Handy–Bessis bounds for the potential −2/r + 0.25r − 3r² + 2r⁴ (three dimensions, ℓ = 0)

A particle in three dimensions has H = p² + V(r), with V = −2/r + 0.25r − 3r² + 2r⁴ and ħ = 2m = 1. Its angular momentum is ℓ = 0. Bound the lowest level of this sector, E₀.

Bounds, including derived ones, are rounded outwards (lower ones down, upper ones up). Widths come from the printed numbers.

The reduced radial function u obeys −u″ + Uu = Eu, with U = V, and vanishes at the origin like r. The lowest state has no node, so μₜ = ∫rᵗ Gu dr, with G = r, are the moments of a positive measure. For a test function Gh, (H − E)Gh = GR with
  R = −h″ − 2r⁻¹h′ + (2r⁴ − 3r² + 0.25r − 2r⁻¹ − E)h.
At E = E₀, ∫GRu dr = 0. Taking h = rᵗ gives
  2μₜ₊₄ − 3μₜ₊₂ + 0.25μₜ₊₁ − Eμₜ − 2μₜ₋₁ − t(t + 1)μₜ₋₂ = 0
With μ₀ = 1, in terms of E, μ₁, μ₋₁, μ₂ and μ₃,
  μ₄ = 0.5E − 0.125μ₁ + μ₋₁ + 1.5μ₂
  μ₅ = 1 + 0.5Eμ₁ + μ₋₁ − 0.125μ₂ + 1.5μ₃
  μ₆ = (48 + 12E + 13μ₁ + 24μ₋₁ + 36μ₂ + 8Eμ₂ − 2μ₃)/16
  μ₇ = (96 − 4E + 385μ₁ + 48Eμ₁ + 88μ₋₁ + 40μ₂ + 144μ₃ + 32Eμ₃)/64

Their Hankel matrix must be positive, also when weighted by r⁻¹. For instance,
  μ₂μ₄ − μ₃² = 0.5Eμ₂ − 0.125μ₁μ₂ + 1.5μ₂² + μ₂μ₋₁ − μ₃² ≥ 0
  μ₃μ₅ − μ₄² = (−16E² + 8Eμ₁ − 96Eμ₂ + 64μ₃ − 64Eμ₋₁ − μ₁² + 24μ₁μ₂ + 32Eμ₁μ₃ + 16μ₁μ₋₁ − 144μ₂² − 8μ₂μ₃ − 192μ₂μ₋₁ + 96μ₃² + 64μ₃μ₋₁ − 64μ₋₁²)/64 ≥ 0
Where that fails, some h has R > 0, which the integral above forbids at E₀. At E = −1.3,
  h = r² − 3.8r + 3.78
  h′ = 2r − 3.8
  h″ = 2
  R = 2r⁶ − 7.6r⁵ + 4.56r⁴ + 11.65r³ − 10.99r² − 5.995r + 6.514 + 0.04r⁻¹
R is positive for r > 0, with minimum 0.14 at r ≈ 1.09. As h > 0 too, the local energy E + R/h exceeds E, and E₀ > −1.3 (Barta).
At E = 0.2,
  h = r⁴ − 5r³ + 30r − 35.2
  h′ = 4r³ − 15r² + 30
  h″ = 12r² − 30r
  R = 2r⁸ − 10r⁷ − 3r⁶ + 75.25r⁵ − 71.85r⁴ − 91r³ + 103.1r² + 45.2r − 52.96 + 10.4r⁻¹
R is positive for r > 0, with minimum 0.24 at r ≈ 1.44. Here h changes sign at r ≈ 1.77. Kept only where h < 0, so that hR < 0, the test function is a trial state of energy below E, so E₀ < 0.2.
The table has the best bounds found as more moments are used, each with an exactly checked h. Diagonalization guides the search for E. The interval's width is relative to the first excitation energy in this sector, E₁ − E₀ ≈ 8.27.

moments up to | matrix size | E₀ | width | seconds
r⁴ | 3 | none | — | 0.02
r⁶ | 4 | ≥ −1.1 | — | 0.03
r⁸ | 5 | [−0.93, 0.01] | 0.11 | 0.03
r¹⁰ | 6 | [−0.54, −0.27] | 0.033 | 0.04
r¹² | 7 | [−0.460, −0.404] | 0.0068 | 0.05
r¹⁴ | 8 | [−0.433, −0.420] | 0.0016 | 0.06
r¹⁶ | 9 | [−0.4289, −0.4262] | 3.3×10⁻⁴ | 0.07
r²⁰ | 11 | [−0.42741, −0.427293] | 1.4×10⁻⁵ | 0.1
r²⁴ | 13 | [−0.4273350, −0.4273303] | 5.7×10⁻⁷ | 0.2
r²⁸ | 15 | [−0.42733181, −0.42733162] | 2.3×10⁻⁸ | 0.2

With moments up to r⁸: without the matrix weighted by r⁻¹, only E₀ ≥ −1.0 is found. Any positive factor may multiply both the measure and the test function, which changes the recursion. With moments up to r⁸, and factors scaled to the diagonalized state's size:

factor | E₀ | width
exp(−0.8r) | [−0.66, 0.5] | 0.14
exp(−2r) | [−1.1, 0.3] | 0.17
exp(−5r) | [−0.85, 2.1] | 0.36
exp(−0.4r²) | [−0.51, 0.2] | 0.086
exp(−r²) | [−0.58, −0.37] | 0.025
exp(−3r²) | [−83.2, 2.2] | 10

With the factor exp(−r²),
  R = −h″ + (4r − 2r⁻¹)h′ + (2r⁴ − 7r² + 0.25r + 6 − 2r⁻¹ − E)h
  2μₜ₊₄ − 7μₜ₊₂ + 0.25μₜ₊₁ + [2(2t + 3) − E]μₜ − 2μₜ₋₁ − t(t + 1)μₜ₋₂ = 0
At E = −0.6,
  h = r⁴ − 7r³ + 16r² − 13r + 12.9
  h′ = 4r³ − 21r² + 32r − 13
  h″ = 12r² − 42r + 32
  R = 2r⁸ − 14r⁷ + 25r⁶ + 23.25r⁵ − 65.35r⁴ − 37.2r³ + 134.05r² − 82.575r + 15.14 + 0.2r⁻¹
R is positive for r > 0, with minimum 0.042 at r ≈ 0.488. Also h > 0, so E₀ > −0.6.
At E = −0.35,
  h = r⁴ + 40r³ − 119.6r² + 106r − 118
  h′ = 4r³ + 120r² − 239.2r + 106
  h″ = 12r² + 240r − 239.2
  R = 2r⁸ + 80r⁷ − 246.2r⁶ − 67.75r⁵ + 633.55r⁴ − 39.9r³ − 963.76r² + 826.8r − 243.7 + 24r⁻¹
R is positive for r > 0, with minimum 0.34 at r ≈ 0.817. Here h changes sign at r ≈ 2.27, so E₀ < −0.35.

moments up to | E₀ with this factor | width | seconds
r⁴ | none | — | 0.01
r⁶ | [−2.0, 1.1] | 0.37 | 0.03
r⁸ | [−0.58, −0.37] | 0.025 | 0.04
r¹⁰ | [−0.435, −0.378] | 0.0069 | 0.04
r¹² | [−0.4306, −0.4236] | 8.5×10⁻⁴ | 0.05
r¹⁴ | [−0.4282, −0.42698] | 1.5×10⁻⁴ | 0.06
r¹⁶ | [−0.427362, −0.42718] | 2.2×10⁻⁵ | 0.08
r²⁰ | [−0.4273324, −0.4273286] | 4.6×10⁻⁷ | 0.1
r²⁴ | [−0.42733171, −0.42733164] | 8.5×10⁻⁹ | 0.2

Let E* be the lowest level for ℓ = 1. With test functions r² exp(−r²) h,
  R = −h″ + (4r − 4r⁻¹)h′ + (2r⁴ − 7r² + 0.25r + 10 − 2r⁻¹ − E)h
  2μₜ₊₄ − 7μₜ₊₂ + 0.25μₜ₊₁ + [2(2t + 5) − E]μₜ − 2μₜ₋₁ − t(t + 3)μₜ₋₂ = 0
  μ₄ = −5 + 0.5E − 0.125μ₁ + μ₋₁ + 3.5μ₂
  μ₅ = 1 − 7μ₁ + 0.5Eμ₁ + 2μ₋₁ − 0.125μ₂ + 3.5μ₃
  μ₆ = (−200 + 28E + 9μ₁ + 56μ₋₁ + 52μ₂ + 8Eμ₂ − 2μ₃)/16
At E = 3.3,
  h = r⁴ − 6r³ + 11r² − 7r + 7.6
  h′ = 4r³ − 18r² + 22r − 7
  h″ = 12r² − 36r + 22
  R = 2r⁸ − 12r⁷ + 15r⁶ + 28.25r⁵ − 40.6r⁴ − 62.45r³ + 90.75r² + 13r − 45.08 + 12.8r⁻¹
R is positive for r > 0, with minimum 0.18 at r ≈ 1.29. Also h > 0, so E* > 3.3.
At E = 3.8,
  h = r⁴ + 10r³ − 27.4r² + 17.3r − 35
  h′ = 4r³ + 30r² − 54.8r + 17.3
  h″ = 12r² + 60r − 54.8
  R = 2r⁸ + 20r⁷ − 61.8r⁶ − 35.15r⁵ + 146.5r⁴ + 52.05r³ − 187.755r² + 42.51r + 22.4 + 0.8r⁻¹
R is positive for r > 0, with minimum 0.28 at r ≈ 0.870. Here h changes sign at r ≈ 2.20, so E* < 3.8.
Moments up to r²⁴ put E* in [3.63613729, 3.63613742], and E* − E₀ in [4.06346893, 4.06346913].